Raising a lower bound with T1 and T2 operators, a few at a time: 6 electrons in 5 orbitals of Zn(CH₃)₃⁻ with its Zn–C10 bond stretched to 2.75 Å

Zn(CH₃)₃⁻, trigonal planar at the metal, with its Zn–C10 bond stretched from 2.03 to 2.75 Å. Bond lengths in Å: C10–H12, C10–H13 1.10. We keep 6 electrons in 5 localized RHF/def2-SVP orbitals, and freeze the other 52. Filled in the mean field: 1 = σ(C10–H12), 2 = σ(C10–H13), 3 = σ(Zn–C10). Empty: 4 = σ*(C10–H12), 5 = σ*(C10–H13).

Let a_p and b_p remove an up and a down electron from orbital p, and E_pq = a_p†a_q + b_p†b_q. Then H = Σ h_pq E_pq + ½ Σ (pq|rs) (E_pq E_rs − δ_qr E_ps) is defined by these rounded integrals, with h_pq = h_qp and (pq|rs) = (qp|rs) = (rs|pq). Any others are set to zero. That can drop small repulsion integrals, apart from their mean field, which we add to h. With that and the rounding, this H is only a model of the active space. Energies are in millihartree.
h11 = −2615, h22 = −2615, h33 = −2132, h44 = −1835, h55 = −1835, h12 = −145, h13 = −95, h14 = −302, h15 = −45, h23 = −95, h24 = −45, h25 = −302, h34 = −9, h35 = −9, h45 = −2
(11|11) = 675, (11|22) = 388, (11|33) = 386, (11|44) = 622, (11|55) = 411, (22|22) = 675, (22|33) = 386, (22|44) = 411, (22|55) = 622, (33|33) = 493, (33|44) = 404, (33|55) = 404, (44|44) = 626, (44|55) = 437, (55|55) = 626
(12|12) = 15, (13|13) = 22, (14|14) = 149, (15|15) = 20, (23|23) = 22, (24|24) = 20, (25|25) = 149, (34|34) = 23, (35|35) = 23, (45|45) = 23
(11|12) = 19, (11|13) = 12, (11|14) = −7, (11|15) = 6, (11|23) = −8, (11|24) = 30, (11|25) = 88, (11|34) = 25, (11|35) = −21, (11|45) = 9, (22|12) = 19, (22|13) = −8, (22|14) = 88, (22|15) = 30, (22|23) = 12, (22|24) = 6, (22|25) = −7, (22|34) = −21, (22|35) = 25, (22|45) = 9, (33|13) = 26, (33|14) = 82, (33|15) = −7, (33|23) = 26, (33|24) = −7, (33|25) = 82, (33|34) = 4, (33|35) = 4, (33|45) = −19, (44|12) = 13, (44|13) = 8, (44|14) = 4, (44|15) = 3, (44|24) = 22, (44|25) = 101, (44|34) = 16, (44|35) = −14, (44|45) = 2, (55|12) = 13, (55|14) = 101, (55|15) = 22, (55|23) = 8, (55|24) = 3, (55|25) = 4, (55|34) = −14, (55|35) = 16, (55|45) = 2
(12|13) = −3, (12|14) = 8, (12|15) = 14, (12|23) = −3, (12|24) = 14, (12|25) = 8, (12|45) = 14, (13|14) = 10, (13|15) = −7, (13|23) = 4, (13|25) = 4, (13|34) = 17, (13|35) = −2, (13|45) = −4, (14|15) = 5, (14|23) = 4, (14|24) = −4, (14|25) = 39, (14|34) = −8, (14|35) = −2, (14|45) = −5, (15|24) = 13, (15|25) = −4, (15|34) = −4, (15|35) = 5, (15|45) = 18, (23|24) = −7, (23|25) = 10, (23|34) = −2, (23|35) = 17, (23|45) = −4, (24|25) = 5, (24|34) = 5, (24|35) = −4, (24|45) = 18, (25|34) = −2, (25|35) = −8, (25|45) = −5, (34|35) = −5

E₀ is the lowest energy of this finite-basis H for 6 electrons with total spin 0. ⟨H⟩ is linear in the moments γ_pq = ⟨E_pq⟩ and Γ(pq|rs) = ⟨E_pq E_rs⟩ − δ_qr γ_ps, the spin-free one- and two-electron reduced density matrices (RDMs). As H is real, we can take the state to be real, with γ_pq = γ_qp and Γ(pq|rs) = Γ(rs|pq) = Γ(qp|sr). Minimizing ⟨H⟩ over all values of the moments that meet a chosen set of necessary conditions is a semidefinite program, and gives a lower bound (the variational 2-RDM method, or bootstrap).

Our operators are the excitations E_pq, the triplet excitations M_pq = √6 b_p†a_q, the singlet pairs S_pq = b_q a_p + b_p a_q, the triplet pairs T_pq = √6 a_q a_p, the hole pairs S† and T†, and c_p = √2 a_p and c†. The square roots only clear fractions. Averaging a state over all directions of its spin leaves γ and Γ unchanged, so we always do so, for trial states too. Then γ and Γ determine the averages of our operators' products, through ⟨a_p†a_q⟩ = γ_pq/2, ⟨a_p†b_r†b_s a_q⟩ = [2Γ(pq|rs) + Γ(ps|rq)]/6 and ⟨a_p†a_r†a_s a_q⟩ = [Γ(pq|rs) − Γ(ps|rq)]/6, and the same with a and b exchanged.

The N-representability conditions that we impose are:
- Sum rules, two for the number of electrons and one for the total spin: Σ γ_pp = 6, Σ_r Γ(pq|rr) = 5γ_pq and Σ_r Γ(pr|rq) = −γ_pq.
- The square O†O has ⟨O†O⟩ ≥ 0 for every real combination O of the operators in a chosen basis, so that their moment matrix ⟨A†B⟩ is positive semidefinite. It has a block for each type of operator, and the constant 1 counts as type E. Complete blocks give the P (S, T), Q (S†, T†) and G (E, M) conditions.

For a cubic operator O, the three-body terms cancel in the anticommutator {O†, O} = O†O + OO†, which we take as its square. So ⟨{O†, O}⟩ ≥ 0 is one more condition on the same moments (Erdahl). Cubic operators in the basis get blocks of their own, with entries ⟨{A†, B}⟩. The blocks Ec and Ma hold the products E_pq c_r (spin 1/2) and M_pq a_r (spin 3/2), and if complete they give the T2 condition. Sc and Ta hold S_pq c_r (spin 1/2) and T_pq a_r (spin 3/2), and give T1. Not all are independent, as S_pq c_r + S_qr c_p + S_rp c_q = 0. As in the T2′ condition, block Ec can also take linear operators L′ and L″, through ⟨(O + L′)†(O + L′) + (O + L″)(O + L″)†⟩ ≥ 0.

This H is small enough to diagonalize, so we do that first. To make a trial state, we take the main kets of the exact lowest state, and optimize and round their amplitudes. This trial state, which we don't normalize, gives an upper bound. In its kets, pq creates the singlet pair a_p†b_q† + a_q†b_p†, and pp creates a_p†b_p†.
ψ = 1000|11 22 33⟩ − 89|11 33 55⟩ − 89|22 33 44⟩ − 19|14 25 33⟩ − 14|11 22 44⟩ − 14|11 22 55⟩ − 11|15 24 33⟩ − 10|11 23 55⟩ − 10|13 22 44⟩ + 9|33 44 55⟩ − 8|11 33 44⟩ − 8|22 33 55⟩ − 7|12 33 44⟩ − 7|12 33 55⟩ + 4|11 22 45⟩ − 3|11 23 45⟩ − 3|13 22 45⟩ + 2|11 23 44⟩ − 2|11 25 34⟩ − 2|11 33 45⟩ + 2|13 22 55⟩ − 2|14 22 35⟩ − 2|22 33 45⟩ − |11 24 33⟩ + |11 25 33⟩ + |11 44 55⟩ + |13 44 55⟩ + |14 22 33⟩ + |14 33 55⟩ − |15 22 33⟩ + |15 33 44⟩ + |22 44 55⟩ + |23 44 55⟩ + |24 33 55⟩ + |25 33 44⟩
Its energy is U ≈ −8389.451, and its correlation energy, counted from its first ket, is 30. The orbitals hold 1.98, 1.98, 2.00, 0.02 and 0.02 electrons. By the gap we mean U minus the lower bound, and by a gain or loss a rise or fall of the lower bound. We also use E₀ to judge our progress and decide when to stop.

We start with every linear and quadratic operator in the basis. The bound is then −8390.626.

At each step we look for single operators or small groups that would rule out the current minimizer, and shortlist them, mainly by cheap estimates that use ψ. We try each candidate by solving again, and keep the one that raises the bound most per operator. Those that we show or work through are picked afterwards: the winner, and a sample that favours large gains and violations. Choices are made before rounding, and ties or very near ties are broken arbitrarily. Gains, losses and computed bounds follow from the rounded gaps, so a very small gain or loss shows as zero. Moments, matrix entries, weights and other diagnostics are each rounded from unrounded values, so they can disagree in the last digits, or show as zero when small. Numbers are computed in floating point unless they are called proved. Proved bounds are rounded outwards, and the windows between them come from the printed numbers, as do percentages. By the minimizer we mean the optimal moments, taken near their analytic centre if they aren't unique.

In tables, O combines the new operators, and perhaps some already in the basis, so that its square has a negative average at the minimizer.

Steps 1 to 7, showing only what we keep:
step | gap | add | O | ⟨{O†, O}⟩ | in ψ | gain
1 | 1.175 | M41a4, M42a5, M52a4 | M41a4 − 0.5 M42a5 − 0.2 M52a4 | −0.0044 | 0.00063 | 0.398
2 | 0.777 | M43a5 | M42a5 − 0.7 M41a4 − 0.2 M43a5 + 0.2 M52a4 | −0.0010 | 0.0014 | 0.070
3 | 0.707 | M31a3 | M41a4 + 0.6 M31a3 − 0.3 M42a5 − 0.2 M52a4 | −0.00079 | 0.00078 | 0.060
4 | 0.647 | M53a4 | M41a4 − 0.6 M42a5 − 0.2 M52a4 + 0.1 M43a5 + 0.1 M53a4 | −0.00021 | 0.00069 | 0.028
5 | 0.619 | M12a4 | M41a4 − 0.7 M42a5 − 0.2 M52a4 + 0.1 M43a5 − 0.07 M12a4 + 0.05 M53a4 | −0.00036 | 0.00075 | 0.023
6 | 0.596 | M41a5, M52a5 | M52a5 − 0.2 M41a5 | −0.00091 | 0.0010 | 0.041
7 | 0.555 | M51a4 | M51a4 − 0.8 M52a5 − 0.4 M41a4 + 0.2 M41a5 − 0.2 M53a4 | −0.0010 | 0.0012 | 0.090

The dual solution is a certificate: it writes ⟨H⟩ as the bound plus nonnegative terms, such as weighted squares. A term's slack is its value in ψ, so the slacks add up to the gap and show where the bound, or ψ, falls short. In a tight certificate, an operator's square can therefore have a large weight only if the operator nearly annihilates ψ. A certificate's split into squares isn't unique, so squares that we quote in different places can come from different splits.

Step 8. The gap is 0.465. We try 46 candidates, and show 4.
Terms with most slack, taking at most one from each block: the square of E14 − 0.99 E25 + 0.59 E22 − 0.57 E11 + … with weight 115 has 0.14; the square of T14† + 0.92 T25† + 0.13 T24† + 0.13 T15† + … with weight 118 has 0.038.
Gains from some candidates: M22a4 → 0.007; M32a3 → 0.019; M42a4 → 0.016; M44a5 → 0.006.
A larger group can help where its members can't. So when progress is slow, we may also add many of a block's operators at once, and repeatedly drop those that the certificate needs least. Of the groups along the way that are small enough for one step (never over 14) and keep over 15% of the gain that the pruning starts with, we take the one that gains most per operator. Blocks that are hardly violated or lack fewer than four operators are left out. A dash means that the operators added gain too little to be worth pruning, or that pruning left no such group. In block Ec the pruning starts from only 64 of the missing operators.
block | lowest eigenvalue if complete | missing operators | gain from all | group left by pruning | its gain | per operator
Ec | −0.0034 | 135 | 0.441 | E11c4, E14c1, E15c2, E21c5, E22c2, E22c4, E24c1, E24c2, E25c5, E33c2, E33c4, E34c3, E54c5, E55c4 | 0.013 | 0.0009
Ma | −0.0035 | 40 | 0.405 | M11a5, M21a2, M21a4, M21a5, M22a4, M23a5, M31a4, M31a5, M32a4, M32a5, M41a2, M41a3, M51a2, M52a3 | 0.194 | 0.014
Sc | −0.0033 | 50 | 0.336 | S11c2, S11c3, S11c4, S22c1, S22c3, S22c5, S33c1, S33c2, S44c1, S44c2, S44c3, S55c1, S55c2, S55c3 | 0.089 | 0.0064
We keep M32a3, which takes two electrons from σ(C10–H13) and σ(Zn–C10) and puts one into σ(Zn–C10).

Step 9. The gap is 0.446. We try 45 candidates, and show 6.
Slack in each block or other part of the certificate, leaving out any that rounds to zero: E 0.235, M 0.062, S 0.040, S† 0.031, T† 0.043, Ma 0.035.
The minimizer has Γ(22|25) = 0.0029 (0.0017 in ψ; coefficient −14 in ⟨H⟩, counting every term with this moment) and Γ(12|54) = −0.0126 (−0.0105 in ψ; coefficient 28 in ⟨H⟩). For A = M52a5, B = M22a5, C = M41a5 and D = M12a4,
⟨{A†, A}⟩ = 3γ55 − Γ(22|55) − 2Γ(25|52) − 3Γ(55|55) = 0.002672
⟨{A†, B}⟩ = 3γ25 − 3Γ(22|25) − 3Γ(25|55) = −0.000601, ⟨{B†, B}⟩ = 3γ22 − 3Γ(22|22) − Γ(22|55) − 2Γ(25|52) = 0.00336
⟨{A†, C}⟩ = −2Γ(12|54) − Γ(14|52) = 0.01504, ⟨{B†, C}⟩ = −2Γ(12|24) − Γ(14|22) = −0.00007, ⟨{C†, C}⟩ = 3γ44 − 2Γ(11|44) + Γ(11|55) − Γ(14|41) − Γ(15|51) − 2Γ(44|55) − Γ(45|54) = 0.0962
⟨{A†, D}⟩ = −Γ(14|55) − 2Γ(15|54) = 0.00014, ⟨{B†, D}⟩ = −2Γ(12|54) − Γ(14|52) = 0.01504, ⟨{C†, D}⟩ = 0, ⟨{D†, D}⟩ = 3γ11 − 2Γ(11|22) − 2Γ(11|44) − Γ(12|21) − Γ(14|41) + Γ(22|44) − Γ(24|42) = 0.0946
So O = A + 0.6B − 0.16C − 0.1D has ⟨{O†, O}⟩ = −0.000063, against 0.0010 in ψ.
Adding M22a5 gains 0.010.
Other candidates:
add | O | ⟨{O†, O}⟩ | in ψ | gain
M21a4, M44a5 | M21a4 + M44a5 | −0.0015 | 0.00022 | 0.023
M21a5 | M52a5 + 0.3 M31a3 − 0.3 M51a4 − 0.17 M41a5 − 0.05 M21a5 + 0.05 M43a5 | −0.00010 | 0.00047 | 0.014
M44a5 | M44a5 − 0.7 M52a5 + 0.4 M51a4 + 0.14 M41a5 − 0.1 M12a4 | −0.00074 | 0.00054 | 0.005
M51a2 | M52a5 − 0.3 M51a4 + 0.2 M31a3 − 0.17 M41a5 + 0.05 M43a5 − 0.006 M51a2 | −0.000075 | 0.00049 | 0.013
M51a5 | M51a5 − 0.6 M42a5 + 0.2 M52a4 + 0.1 M43a5 | −0.00042 | 0.0017 | 0.009
We keep M21a5, which takes two electrons from σ(C10–H12) and σ*(C10–H13) and puts one into σ(C10–H13). Since M21a5 puts an electron into the nearly full σ(C10–H13), and its adjoint puts an electron into the nearly full σ(C10–H12), both nearly annihilate ψ, and its square averages to only 0.095 there.

Step 10. The gap is 0.432. We try 58 candidates, and show 5.
Gains from some candidates: M11a2 and M42a4 → 0.009; M11a4 → 0.010; M21a2 → 0.009; M22a5 → 0.010; S14c5, S44c2 and S55c2 → 0.000.
We again add many operators at once and prune them. In block Ec the pruning starts from only 64 of the missing operators.
block | lowest eigenvalue if complete | missing operators | gain from all | group left by pruning | its gain | per operator
Ec | −0.0032 | 135 | 0.408 | E11c5, E12c4, E15c1, E15c2, E21c5, E22c5, E24c1, E25c2, E44c5, E45c4, E54c5, E55c4 | 0.011 | 0.0009
Ma | −0.0033 | 38 | 0.372 | M11a5, M12a5, M13a4, M23a5, M31a4, M31a5, M32a4, M32a5, M41a2, M41a3, M44a5, M51a2, M52a3, M54a5 | 0.214 | 0.015
Sc | −0.0033 | 50 | 0.308 | S11c2, S11c3, S11c4, S22c1, S22c3, S23c1, S33c1, S33c2, S44c1, S44c2, S44c3, S55c1, S55c2, S55c3 | 0.098 | 0.0070
We keep M11a5, M12a5, M13a4, M23a5, M31a4, M31a5, M32a4, M32a5, M41a2, M41a3, M44a5, M51a2, M52a3 and M54a5.

Step 11. The gap is 0.218. We try 25 candidates, and show 5.
Slack by part: E 0.069, M 0.027, S 0.013, S† 0.019, T† 0.010, Ma 0.080.
The minimizer has Γ(33|55) = 0.03506 (0.03475 in ψ). For A = M33a5, B = M32a5, C = M23a5 and D = M31a5,
⟨{A†, A}⟩ = 3γ33 − 3Γ(33|33) − Γ(33|55) − 2Γ(35|53) = 0.00125
⟨{A†, B}⟩ = −3Γ(23|33) + Γ(23|55) − Γ(25|53) = 0.00087, ⟨{B†, B}⟩ = 3γ33 − 2Γ(22|33) + Γ(22|55) − Γ(23|32) − Γ(25|52) − 2Γ(33|55) − Γ(35|53) = 0.0030
⟨{A†, C}⟩ = 3γ23 − 3Γ(23|33) − 2Γ(23|55) − Γ(25|53) = −0.00569, ⟨{B†, C}⟩ = −3Γ(23|23) = −0.0088, ⟨{C†, C}⟩ = 3γ22 − 2Γ(22|33) − 2Γ(22|55) − Γ(23|32) − Γ(25|52) + Γ(33|55) − Γ(35|53) = 0.0507
⟨{A†, D}⟩ = −3Γ(13|33) + Γ(13|55) − Γ(15|53) = −0.00613, ⟨{B†, D}⟩ = −2Γ(12|33) + Γ(12|55) − Γ(13|32) − Γ(15|52) = −0.0041, ⟨{C†, D}⟩ = −3Γ(13|23) = 0.0022, ⟨{D†, D}⟩ = 3γ33 − 2Γ(11|33) + Γ(11|55) − Γ(13|31) − Γ(15|51) − 2Γ(33|55) − Γ(35|53) = 0.052
So O = A + 0.4B + 0.2C + 0.14D has ⟨{O†, O}⟩ = −0.00026, against 0.00021 in ψ.
Adding M33a5 gains 0.034.
Other candidates:
add | O | ⟨{O†, O}⟩ | in ψ | gain
M21a4 | M21a4 − 0.5 M41a4 + 0.1 M12a4 + 0.05 M52a4 + 0.03 M32a4 | −0.00010 | 0.00023 | 0.014
M22a4 | M22a4 + 0.2 M21a5 − 0.1 M12a4 − 0.1 M32a4 − 0.016 M41a2 | −0.00038 | 0.00013 | 0.041
M22a5 | M22a5 + 0.8 M44a5 − 0.2 M12a4 + 0.1 M21a5 − 0.016 M51a2 + 0.01 M52a3 | −0.00035 | 0.00015 | 0.034
M42a4 | M42a4 + 0.5 M52a5 + 0.3 M44a5 + 0.16 M41a5 − 0.1 M32a5 + 0.005 M41a2 | −0.000038 | 0.00032 | 0.016
We keep M22a4, which takes two electrons from σ(C10–H13) and σ*(C10–H12) and puts one into σ(C10–H13).

Step 12. The gap is 0.177. We try 24 candidates, and show 5.
Terms with most slack: the square of E25 + 0.58 E24 + 0.54 E34 − 0.41 E35 + … with weight 88 has 0.034; the square of M31a4 + 0.87 M32a5 + 0.54 M11a5 + 0.49 M12a5 + … with weight 64 has 0.019; the square of S44 + 0.92 S55 − 0.33 S45 + 0.1 S11 + … with weight 59 has 0.011.
The minimizer has Γ(11|24) = −0.0059 (−0.0039 in ψ; coefficient 60 in ⟨H⟩) and Γ(22|44) = 0.0348 (0.0341 in ψ). For A = M21a4, B = M41a4, C = M12a4 and D = M52a4,
⟨{A†, A}⟩ = 3γ22 − 2Γ(11|22) + Γ(11|44) − Γ(12|21) − Γ(14|41) − 2Γ(22|44) − Γ(24|42) = 0.00077
⟨{A†, B}⟩ = 3γ24 − 2Γ(11|24) − Γ(12|41) − 3Γ(24|44) = 0.00049, ⟨{B†, B}⟩ = 3γ44 − Γ(11|44) − 2Γ(14|41) − 3Γ(44|44) = 0.00214
⟨{A†, C}⟩ = −3Γ(12|12) = −0.00839, ⟨{B†, C}⟩ = −3Γ(12|14) = 0.0015, ⟨{C†, C}⟩ = 3γ11 − 2Γ(11|22) − 2Γ(11|44) − Γ(12|21) − Γ(14|41) + Γ(22|44) − Γ(24|42) = 0.096
⟨{A†, D}⟩ = −3Γ(12|52) = 0.0015, ⟨{B†, D}⟩ = −2Γ(12|54) − Γ(14|52) = 0.0120, ⟨{C†, D}⟩ = 3γ15 − Γ(12|25) − Γ(14|45) − 2Γ(15|22) − 2Γ(15|44) = 0.000, ⟨{D†, D}⟩ = 3γ55 + Γ(22|44) − 2Γ(22|55) − Γ(24|42) − Γ(25|52) − 2Γ(44|55) − Γ(45|54) = 0.098
So O = A − 0.5B + 0.1C + 0.05D has ⟨{O†, O}⟩ = −0.00026, against 0.00025 in ψ.
Adding M21a4 gains 0.018.
Other candidates:
add | O | ⟨{O†, O}⟩ | in ψ | gain
M11a4 | M11a4 + 0.9 M22a4 − 0.1 M13a4 − 0.1 M32a4 + 0.08 M21a5 | −0.00014 | 0.00015 | 0.015
M22a5 | M11a5 + 0.9 M22a5 − 0.2 M32a5 − 0.13 M31a5 + 0.1 M12a4 + 0.012 M52a3 | −0.00012 | 0.00016 | 0.019
M33a4 | M33a4 − M54a5 − 0.1 M21a5 + 0.1 M32a4 − 0.01 M41a3 | −0.00015 | 0.00016 | 0.015
M33a5 | M33a5 + 0.3 M32a5 + 0.13 M31a5 − 0.015 M52a3 − 0.003 M41a3 | −0.00011 | 0.00014 | 0.019
We keep M22a5, which takes two electrons from σ(C10–H13) and σ*(C10–H13) and puts one into σ(C10–H13).

Step 13. The gap is 0.158. We try 21 candidates, and show 9.
Slack by part: E 0.065, M 0.014, S 0.011, S† 0.013, T† 0.004, Ma 0.051.
The minimizer has Γ(22|44) = 0.0348 (0.0341 in ψ) and Γ(11|24) = −0.0047 (−0.0039 in ψ; coefficient 60 in ⟨H⟩). For A = M21a4, B = M41a4 and C = M12a4,
⟨{A†, A}⟩ = 3γ22 − 2Γ(11|22) + Γ(11|44) − Γ(12|21) − Γ(14|41) − 2Γ(22|44) − Γ(24|42) = 0.00075
⟨{A†, B}⟩ = 3γ24 − 2Γ(11|24) − Γ(12|41) − 3Γ(24|44) = 0.00062, ⟨{B†, B}⟩ = 3γ44 − Γ(11|44) − 2Γ(14|41) − 3Γ(44|44) = 0.0021
⟨{A†, C}⟩ = −3Γ(12|12) = −0.0086, ⟨{B†, C}⟩ = −3Γ(12|14) = 0.0013, ⟨{C†, C}⟩ = 3γ11 − 2Γ(11|22) − 2Γ(11|44) − Γ(12|21) − Γ(14|41) + Γ(22|44) − Γ(24|42) = 0.096
So O = A − 0.3B + 0.1C has ⟨{O†, O}⟩ = −0.00027, against 0.00027 in ψ.
Adding M21a4 gains 0.016.
Gains from other candidates: M11a4 → 0.011; M13a5 → 0.011; M21a2 → 0.007; M21a3 → 0.002; M23a4 → 0.009; M31a2 → 0.001; M42a3 → 0.012; M53a5 → 0.003.
We keep M21a4, which takes two electrons from σ(C10–H12) and σ*(C10–H12) and puts one into σ(C10–H13). Since M21a4 puts an electron into the nearly full σ(C10–H13), and its adjoint puts an electron into the nearly full σ(C10–H12), both nearly annihilate ψ, and its square averages to only 0.0009 there. The new certificate has M21a4 in the square of M21a4 + 0.8 M22a4 − 0.61 M11a5 − 0.47 M41a4 + …, with weight 27, and its cross terms with M21a4 supply 51 of the coefficient 60 of Γ(11|24) in ⟨H⟩.

Step 14. The gap is 0.142. We try 23 candidates.
As a check, we then solve for each operator not yet in block Ma, with these gains: M11a2 → 0.009; M11a3 → 0.005; M11a4 → 0.012; M12a3 → 0.003; M13a5 → 0.013; M14a5 → 0.006; M21a2 → 0.007; M21a3 → 0.002; M22a3 → 0.003; M23a4 → 0.011; M24a5 → 0.006; M31a2 → 0.000; M33a4 → 0.012; M33a5 → 0.000; M34a5 → 0.000; M42a3 → 0.011; M42a4 → 0.009; M43a4 → 0.005; M51a3 → 0.013; M51a5 → 0.007; M53a5 → 0.003.
The best of these is also the best of our candidates. We keep M51a3, which takes two electrons from σ(C10–H12) and σ(Zn–C10) and puts one into σ*(C10–H13).

Step 15. The gap is 0.129. We try 23 candidates, and show 1.
add | O | ⟨{O†, O}⟩ | in ψ | gain
M42a3 | (no short one found with round coefficients and a sizeable violation) | – | – | 0.013
We keep M42a3, which takes two electrons from σ(C10–H13) and σ(Zn–C10) and puts one into σ*(C10–H12).

Step 16. The gap is 0.116. We try 21 candidates, and show 1.
Slack by part: E 0.046, M 0.010, S 0.008, S† 0.015, Ma 0.037.
add | O | ⟨{O†, O}⟩ | in ψ | gain
M24a5 | (no short one found with round coefficients and a sizeable violation) | – | – | 0.008
We keep M24a5, which takes two electrons from σ*(C10–H12) and σ*(C10–H13) and puts one into σ(C10–H13).

Step 17. The gap is 0.108. We try 22 candidates, and show 1.
Terms with most slack: the square of E14 + 0.54 E25 + 0.2 E35 + 0.11 E41 + … with weight 207 has 0.024; the square of M22a4 − 0.96 M23a5 + 0.94 M13a4 + 0.72 M31a4 + … with weight 22 has 0.009; the square of M14 + 0.54 M34 + 0.53 M11 + 0.49 M44 + … with weight 24 has 0.007.
add | O | ⟨{O†, O}⟩ | in ψ | gain
M14a5 | (no short one found with round coefficients and a sizeable violation) | – | – | 0.010
We keep M14a5, which takes two electrons from σ*(C10–H12) and σ*(C10–H13) and puts one into σ(C10–H12).

Step 18. The gap is 0.098. We try 20 candidates, and show 1.
add | O | ⟨{O†, O}⟩ | in ψ | gain
M13a5 | (no short one found with round coefficients and a sizeable violation) | – | – | 0.005
We keep M13a5, which takes two electrons from σ(Zn–C10) and σ*(C10–H13) and puts one into σ(C10–H12).

At step 4 we also tried adding many operators at once and pruning them, but got no better small group. With 34 operators added, the bound is −8389.544 and the gap is 0.093. We stop here, because little is left to gain in this way.

Gains from completing one block: Ec → 0.069; Ma → 0.033; Sc → 0.019; Ta → 0.000.
Completing every cubic block would leave a gap of 0.024.

Call an orbital full if it holds over 1.5 electrons in ψ, empty if under 0.5, and otherwise half-full. This is what the bound loses when a whole class of operators is taken out of the basis, leaving aside the constant and any linear operators:
block | takes electrons from | puts them into | operators | loss
Ma | empty, full | full | 14 | 0.320
Ma | empty, empty | full | 2 | 0.017
Ma | full, full | full | 2 | 0.005
Ma | full, full | empty | 6 | 0.211
Ma | empty, full | empty | 8 | 0.125
Ma | empty, empty | empty | 2 | 0.079

The sum-of-squares certificate for the conditions that we chose, rounded to rational numbers and verified in exact arithmetic, proves E₀ ≥ −8389.545. These are some of its main squares:
weight | operator | slack
185 | S22† + 0.17 S12† + 0.13 S11† + 0.09 S55† + … | 0.004
177 | M11a5 + 0.51 M22a4 + 0.39 M22a5 + 0.16 M44a5 + … | 0.007
89 | M44a5 − 0.34 M22a4 + 0.22 M22a5 − 0.16 M13a5 + … | 0.004
81 | M31a4 + 0.68 M32a5 − 0.54 M23a5 + 0.35 M12a5 + … | 0.004
69 | M22a5 − 0.67 M21a4 + 0.4 M52a5 − 0.38 M22a4 + … | 0.004
42 | M12a5 − 0.85 M21a4 + 0.3 M23a5 − 0.29 M52a5 + … | 0.006
To see why S22† and S55† go together, note that S22†|11 33 55⟩ = S55†|11 22 33⟩. These kets have amplitudes −89 and 1000 in ψ, so they cancel in S22† + 0.089 S55†. Its square averages to 0.00031 in ψ, against 0.032 for S22† alone.

With the trial state, we have proved −8389.545 ≤ E₀ ≤ −8389.451, a window of 0.094, or 0.31% of ψ's correlation energy. Our earlier diagonalization gave E₀ ≈ −8389.474, so the lower bound is off by 0.071 and the upper by 0.023.